Seven impenetrable particles of unequal masses

Point particles of masses 4, 4, 3, 3, 3, 4 and 4 keep that order in a hard box of length 1. H = −Σ(1/mᵢ)∂ᵢ², and ψ vanishes at every contact, so this is a billiard in a 7-simplex. Bound its ground energy E, in units of π².

Bounds are rounded outwards (lower ones down, upper ones up). Percentages come from the printed bounds.

Equal masses m are free fermions with E = 140/m, and adding mass lowers E, so 35 ≤ E ≤ 140/3.

Let s₀, …, s₇ be the gaps. Their product φ is positive, and its local energy Hφ/φ, whose minimum is a lower bound (Barta), is 1/(2s₀s₁) + 1/(2s₁s₂) + 2/(3s₂s₃) + 2/(3s₃s₄) + 2/(3s₄s₅) + 1/(2s₅s₆) + 1/(2s₆s₇). Apply AM–GM with the weights (8, 5, 7, 6, 7, 5, 8)/46. The resulting monomial is least at s = (8, 13, 12, 13, 13, 12, 13, 8)/92, so π²E ≥ 8×46³/(8¹⁶·12²⁴·13⁵²·18⁶·20¹⁰·21¹⁴·32¹⁶)^(1/46), or E ≥ 24.44.

Dropping the kinetic energy of every (k + 1)-th particle turns it into a wall that may stand anywhere. A block between walls costs e/length², and by Hölder the blocks together cost at least (Σ∛e)³. Unequal blocks are triangles and tetrahedra, certified by finite elements. Their e and all cube roots are rounded down.

k | frozen particles | blocks' masses and e | cost
1 | 1, 3, 5, 7 | (4) 1/4; (3) 1/3; (4) 1/4 | (0.629 + 0.693 + 0.629)³ ≥ 7.426
1 | 2, 4, 6 | (4) 1/4; (3) 1/3; (3) 1/3; (4) 1/4 | (0.629 + 0.693 + 0.693 + 0.629)³ ≥ 18.48
2 | 1, 4, 7 | (4, 3) 1.450; (3, 4) 1.450 | (1.131 + 1.131)³ ≥ 11.57
2 | 2, 5 | (4) 1/4; (3, 3) 5/3; (4, 4) 5/4 | (0.629 + 1.185 + 1.077)³ ≥ 24.16
2 | 3, 6 | (4, 4) 5/4; (3, 3) 5/3; (4) 1/4 | (1.077 + 1.185 + 0.629)³ ≥ 24.16
3 | 1, 5 | (4, 3, 3) 4.237; (4, 4) 5/4 | (1.618 + 1.077)³ ≥ 19.57
3 | 2, 6 | (4) 1/4; (3, 3, 3) 14/3; (4) 1/4 | (0.629 + 1.671 + 0.629)³ ≥ 25.12
3 | 3, 7 | (4, 4) 5/4; (3, 3, 4) 4.237 | (1.077 + 1.618)³ ≥ 19.57
3 | 4 | (4, 4, 3) 3.888; (3, 4, 4) 3.888 | (1.572 + 1.572)³ ≥ 31.07

Each particle moves in k of its k + 1 rows, so E ≥ 7.426 + 18.48 ≥ 25.90, E ≥ (11.57 + 24.16 + 24.16)/2 ≥ 29.94 and E ≥ (19.57 + 25.12 + 19.57 + 31.07)/3 ≥ 31.77. From above, try Πsᵃ, with a power a for each gap.

gap | adjacent Σ1/m | a | Σ(1/m)/(2a − 1) | mean s
s₀ | 1/4 | 5/4 | 1/6 | 3.5/31 = 0.113
s₁ | 1/4 + 1/4 = 1/2 | 3/2 | 1/4 | 4/31 = 0.129
s₂ | 1/4 + 1/3 = 7/12 | 3/2 | 7/24 | 4/31 = 0.129
s₃ | 1/3 + 1/3 = 2/3 | 3/2 | 1/3 | 4/31 = 0.129
s₄ | 1/3 + 1/3 = 2/3 | 3/2 | 1/3 | 4/31 = 0.129
s₅ | 1/3 + 1/4 = 7/12 | 3/2 | 7/24 | 4/31 = 0.129
s₆ | 1/4 + 1/4 = 1/2 | 3/2 | 1/4 | 4/31 = 0.129
s₇ | 1/4 | 5/4 | 1/6 | 3.5/31 = 0.113

With Σ(2a + 1) = 31 and the fourth column's sum, Dirichlet's integral gives π²E ≤ 30×29×(25/12)/4. A polynomial factor improves on it:

degree | terms | E ≤ | excess over 35.00 | time
0 | 1 | 45.92 | 31% | 6 ms
1 | 8 | 44.98 | 29% | 6 ms
2 | 36 | 42.38 | 21% | 10 ms
3 | 120 | 41.40 | 18% | 30 ms

So 35.00 ≤ E ≤ 41.40, where the lower bound is the equal-mass one, which no later step beats. The last trial state has the mean gaps (0.100, 0.126, 0.134, 0.140, 0.140, 0.134, 0.126, 0.100).